Certified correlations of the spin-½ Ising comb with a field along z

Each cell n ∈ ℤ has spins aₙ and bₙ of length ½ (ħ = 1), and

H = Σₙ [−aˣₙaˣₙ₊₁ + aˣₙbˣₙ − 0.5 (aᶻₙ + bᶻₙ)].

Bound the mean of O = aᶻₙbᶻₙ, averaged over n, in every ground state, and then other correlations.

Bounds are rounded outwards (lower ones down, upper ones up). Widths come from the printed bounds.

The spectrum of O runs from −0.25 to 0.25. A matrix-product state of bond dimension χ = 16 has energy at most U = −0.6546 per cell. A ground state of H is a trial state for H + tΣₙO, so if that operator's energy is at least L(t), then t⟨O⟩ ≥ L(t) − U.

For t = 0.5, that operator is the sum of the translates of

K = −aˣ₁aˣ₂ + aˣ₁bˣ₁ − 0.4 aᶻ₁ − 0.1 aᶻ₂ − 0.5 bᶻ₁ + 0.5 aᶻ₁bᶻ₁.

The sectors of K begin at −0.6283 for even parity under Π(−1)^(s − m) and −0.625 for odd. So ⟨O⟩ ≥ (−0.629 + 0.6546)/0.5 ≥ 0.051.

For t = −1, take

K = −aˣ₁aˣ₂ + aˣ₁bˣ₁ − 0.5 aᶻ₁ − 0.5 bᶻ₁ − aᶻ₁bᶻ₁.

The sectors of K begin at −0.8735 for even parity and −0.8735 for odd. The lowest is a root of 64λ³ + 16λ² − 36λ − 1. So ⟨O⟩ ≤ (−0.874 + 0.6546)/(−1) ≤ 0.220.

Averaged over translations, any state's density matrix on the consecutive sites a₁, b₁, a₂, b₂, a₃, b₃, a₄, b₄ (written a₁…b₄) has equal marginals on its first and last six spins. Minimizing the energy over all such matrices, at round values of t picked with hindsight from the optimization below, gives:

t | L(t) | ⟨O⟩
−0.5 | −0.740 | ≤ 0.171
−0.2 | −0.6860 | ≤ 0.157
−0.1 | −0.6712 | ≤ 0.166
0.1 | −0.6478 | ≥ 0.068
0.2 | −0.6393 | ≥ 0.076
0.5 | −0.626 | ≥ 0.057

With t optimized for each side, and shown rounded, the interval closes as follows. Each row rests on separate certificates, which are not printed. Widths are fractions of the operator's spectral range.

best cluster tried of each length, by L(0) | L(0) | best t (lower, upper) | ⟨O⟩ | width | time
a₁b₁a₂ | −0.684 | 0.469, −1.04 | 0.055 to 0.219 | 33% | 0.04 s
a₁…b₂ | −0.679 | 0.458, −0.96 | 0.055 to 0.218 | 33% | 0.05 s
a₁…a₃ | −0.6637 | 0.30, −0.365 | 0.065 to 0.182 | 23% | 0.08 s
a₁…b₃ | −0.6631 | 0.279, −0.35 | 0.068 to 0.181 | 23% | 0.1 s
a₁…a₄ | −0.6586 | 0.19, −0.202 | 0.075 to 0.157 | 16% | 0.4 s
a₁…b₄ | −0.6584 | 0.189, −0.20 | 0.076 to 0.157 | 16% | 3 s

Without any U, a₁…b₄ allows −0.25 to 0.25; with U = −0.6495 (χ = 1), 0.055 to 0.177.

The same method bounds other means. The last two columns, from the density matrix that gives L(0) and from the trial state, are uncertified.

operator | spectral range | proved on a₁…b₄ | width | at L(0) | trial state
aˣₙaˣₙ₊₁ | 0.5 | 0.163 to 0.222 | 12% | 0.195 | 0.203
aˣₙbˣₙ | 0.5 | −0.179 to −0.121 | 12% | −0.151 | −0.157
aᶻₙ | 1 | 0.170 to 0.300 | 13% | 0.235 | 0.212
bᶻₙ | 1 | 0.334 to 0.432 | 9.8% | 0.388 | 0.377
aᶻₙbᶻₙ | 0.5 | 0.076 to 0.157 | 16% | 0.117 | 0.099
aʸₙbʸₙ | 0.5 | 0.011 to 0.074 | 13% | 0.043 | 0.031
bˣₙaˣₙ₊₁ | 0.5 | −0.170 to −0.100 | 14% | −0.137 | −0.146
bᶻₙaᶻₙ₊₁ | 0.5 | 0.061 to 0.131 | 14% | 0.096 | 0.081
bʸₙaʸₙ₊₁ | 0.5 | −0.017 to 0.031 | 9.6% | 0.007 | 0.002

The sign of ⟨bʸₙaʸₙ₊₁⟩ stays open.